Weighted cluster bounds for the attractive Hubbard model on a chain with four-rings, hexagons and five sites per cell at n = 1

Spin-½ electrons move on an infinite one-dimensional lattice with sites A, B, C, D and E in each cell. Each cell's bonds, with the far end's cell offset in brackets, are of three types:
  α: A–B, A–D, B–C, C–D
  β: B–E, D–E
  γ: A–C(1), C–A(1)
Coordination numbers are 4 for A and C, 3 for B and D, and 2 for E.

  H = −Σ_bonds t T_ij + Σ_sites (U/2) q_i²,

with T_ij = Σ_σ (c†_iσ c_jσ + h.c.) and q_i = n_i − 1. Here t = 1 and U = −2. There is n = 1 electron per site, and e is the ground-state energy per site. How well do clusters of 2 to 8 sites, and stars, bound e from below?

Bounds are rounded outwards (lower ones down, upper ones up), and levels are rounded down unless marked “about”. Unless stated otherwise, gaps and percentages come from the printed numbers.

Single bonds. Sharing each site's terms equally among its bonds writes H as a sum of two-site operators h.
  α, 4 per cell (1 = A, 2 = B): h = −T_12 − 0.25 q_1² − (1/3) q_2². With N = 0 to 4 electrons the lowest levels are −7/12, −7/24 − (1/24)√577 ≥ −1.2926, −7/24 − (1/24)√2353 ≥ −2.3129, −7/24 − (1/24)√577 ≥ −1.2926 and −7/12.
  β, 2 per cell (1 = B, 2 = E): h = −T_12 − (1/3) q_1² − 0.5 q_2². The levels are −5/6, −5/12 − (1/12)√145 ≥ −1.4202, −5/12 − (1/12)√601 ≥ −2.4597, −5/12 − (1/12)√145 ≥ −1.4202 and −5/6.
  γ, 2 per cell (1 = A, 2 = C): h = −T_12 − 0.25(q_1² + q_2²). The levels are −0.5, −1.25, −0.25 − 0.25√65 ≥ −2.2656, −1.25 and −0.5.
The minima add, so e ≥ [4 × (−2.3129) + 2 × (−2.4597) + 2 × (−2.2656)]/5 ≥ −3.7405.

Stars. Give each site its own terms and half of each of its bonds. Its neighbours then enter through a single orbital 2, with hopping ½√(Σt²).
  A and C: Σt² = 4 × 1², so h = −T_12 − q_1², with lowest levels −1, −0.5 − 0.5√5 ≥ −1.6181, −0.5 − 0.5√17 ≥ −2.5616, −0.5 − 0.5√5 ≥ −1.6181 and −1 for N = 0 to 4.
  B and D: Σt² = 3 × 1², so h = −√0.75 T_12 − q_1², with lowest levels −1, −1.5, −0.5 − 0.5√13 ≥ −2.3028, −1.5 and −1 for N = 0 to 4.
  E: Σt² = 2 × 1², so h = −√0.5 T_12 − q_1², with lowest levels −1, −0.5 − 0.5√3 ≥ −1.3661, −2, −0.5 − 0.5√3 ≥ −1.3661 and −1 for N = 0 to 4.
So e ≥ [2 × (−2.5616) + 2 × (−2.3028) − 2.0000]/5 ≥ −2.3458.

Upper bounds come from trial states. Uncorrelated sites, filled at random so as to minimize just the on-site terms, have energy −1. A BCS state (on-site pair amplitudes up to 0.32) gives e ≤ −1.9457. Matrix-product states of bond dimension 16, 40 and 100 give e ≤ −1.8636, −1.9449 and −1.9690. A gap is the distance from a lower bound to −1.9690, relative to the energy −1 + 1.9690 = 0.9690 gained over the uncorrelated sites.

Anderson's clusters. Averaging a ground state over the lattice's symmetries keeps its energy and gives equivalent terms equal means. The equivalent sites are A ~ C and B ~ D. So if a cluster operator h has the same total coefficient, for each type of term, as one cell of H, then 5e = ⟨h⟩, which is at least the lowest level λ of h over all sectors of particle number and Sᶻ. Particle–hole symmetry makes a chemical potential unnecessary. A cluster's means refer to the lowest state of h, or to a mixture if there are several. Several clusters (I, II, …) may share h, and then their λ add. In equal sharing, each of them counts once for every symmetric copy that it has per cell. The table gives the lower bound on e when each total is shared equally, and when the shares are optimized. Sites are named by position, so B1 is site B of cell 1.
row | sites | shape | bonds | largest sector | equal weights | optimized | gap | seconds
(a) | A0 B0 E0; A0 B0 C1 | path; path | 1α 1β; 1α 1γ | 9 | −2.9091 | −2.8287 | 89% | 0.1
(b) | A0 B0 E0 C1 | path | 1α 1β 1γ | 36 | −2.8211 | −2.8077 | 87% | <0.1
(c) | A0 B0 D0 E0 C1 | 4-ring, one dangling site | 2α 2β 1γ | 100 | −2.3837 | −2.3739 | 42% | 0.1
(d) | A0 B0 C0 D0 E0 A1 | three 4-rings, one dangling site | 4α 2β 1γ | 400 | −2.3516 | −2.2742 | 31% | 0.3
(e) | A0 B0 C0 D0 E0 A1 C1 | three 4-rings, two dangling sites | 4α 2β 2γ | 1225 | −2.2621 | −2.2580 | 30% | 0.8
(f) | A0 A1 B1 C1 D1 E1 A2 | three 4-rings, two dangling sites | 4α 2β 2γ | 1225 | −2.1516 | −2.0800 | 11% | 1
(g) | A0 B0 C0 D0 E0 A1 B1 C1 | three 4-rings, two 6-rings | 6α 2β 2γ | 4900 | −2.2959 | −2.2389 | 28% | 5
(h) | A0 C0 A1 B1 C1 D1 E1 A2 | three 4-rings, three dangling sites | 4α 2β 3γ | 4900 | −2.1480 | −2.0764 | 11% | 5
With equal weights (g) loses to some smaller cluster. Optimized, (f) with 7 sites beats every equal-weight row. At equal size, optimized (h) beats (g) despite having fewer bonds.

Number the sites as listed, from 1. Row (a) has bonds α 12, β 23 in I and α 12, γ 13 in II. Its optimized weights round to
  h on I = −1.8 T_12 − 2 T_23 + 0.51 q_1² − 1.97 q_2² − q_3².
  h on II = −2.2 T_12 − 2 T_13 − 2.53 q_1² + 0.02 q_3² − 0.03 q_2².
With 0, 1, 2, … electrons the lowest levels are about −2.46, −4.31, −6.793, −6.793, −6.793, −4.31, −2.46 on I; −2.54, −4.50, −7.350, −7.350, −7.350, −4.50, −2.54 on II. The proved minima give e ≥ [−6.7932 − 7.3502]/5 ≥ −2.8287.

Row (c) has bonds α 12 13, β 24 34, γ 15. Its optimized weights round to
  h = −4(T_12 + T_13)/2 − 2(T_24 + T_34)/2 − 2 T_15 − 2.05 q_1² + 0.05 q_5² − 2(q_2² + q_3²)/2 − q_4².
The levels are about −5.00, −7.43, −10.79, −11.13, −11.869, −11.35, −11.869, −11.13, −10.79, −7.43, −5.00. The proved minimum gives e ≥ −11.8694/5 ≥ −2.3739.

Row (d) has bonds α 12 14 23 34, β 25 45, γ 36. Its optimized weights round to
  h = −1.13(T_12 + T_14)/2 − 2.87(T_23 + T_34)/2 − 2(T_25 + T_45)/2 − 2 T_36 + 0.16 q_1² − 1.76 q_3² − 0.4 q_6² − 2(q_2² + q_4²)/2 − q_5².
The levels are about −5.00, −6.99, −9.75, −10.41, −11.31, −11.371, −11.371, −11.371, −11.31, −10.41, −9.75, −6.99, −5.00. The proved minimum gives e ≥ −11.3713/5 ≥ −2.2743. A separate certificate, not shown, has less rounded coefficients, and its own minimum over all particle numbers gives −2.2742.

Row (h) has bonds α 34 36 45 56, β 47 67, γ 15 23 58. In its certificate, h is the sum over rows of the coefficient times the average of the operators.
operators | equal share | mean at equal shares (uncertified) | optimized coefficient, rounded
T_ij on α bonds, total −4:
  T_34, T_36 | 1/2 | 0.71 | −1.35
  T_45, T_56 | 1/2 | 0.64 | −2.65
T_ij on γ bonds, total −2:
  T_15, T_58 | 2/3 | 1.20 | −1.93
  T_23 | 1/3 | 1.62 | −0.07
q_i² on A and C, total −2:
  q_1², q_8² | 2/5 | 0.74 | 0
  q_2² | 1/5 | 0.66 | 0.02
  q_3² | 1/5 | 0.59 | −0.03
  q_5² | 1/5 | 0.57 | −1.99
The terms that leave no choice add −2(T_47 + T_67)/2 − 2(q_4² + q_6²)/2 − q_7².
The levels are about −5.00, −6.67, −8.97, −9.55, −10.28, −10.32, −10.382, −10.382, −10.382, −10.382, −10.382, −10.32, −10.28, −9.55, −8.97, −6.67, −5.00. The proved minimum gives e ≥ −10.3824/5 ≥ −2.0765. A separate certificate with less rounded coefficients gives −2.0764. Equal weights let ⟨T_23⟩ exceed ⟨T_15⟩ by 0.42, and the optimum brings both to about 1.17.

Reweighting (h) gains 0.0716, or 40% of its gap at equal weights. By the unrounded bounds of separate runs, reweighting only T_ij gives 38% of that gain and only q_i² gives 33%.

The gap 0.1074 of (h) splits among the terms of H by the difference of their uncertified means:
term | coefficient per site | mean in the bound | in the best trial state | part of the gap
T_ij on α bonds | −0.8 | 0.70580 | 0.67290 | 0.0263
T_ij on β bonds | −0.4 | 0.90615 | 0.91213 | −0.0024
T_ij on γ bonds | −0.4 | 1.16592 | 0.93675 | 0.0917
q_i² on A and C | −0.4 | 0.62261 | 0.62622 | −0.0014
q_i² on B and D | −0.4 | 0.72565 | 0.73425 | −0.0034
q_i² on E | −0.2 | 0.71800 | 0.73487 | −0.0034

Result: −2.0764 ≤ e ≤ −1.9690, a gap of 11%. The lower bound comes from the separate certificate for row (h). The best mean-field energy found, −1.9457, is too high by 0.0233 to 0.1307.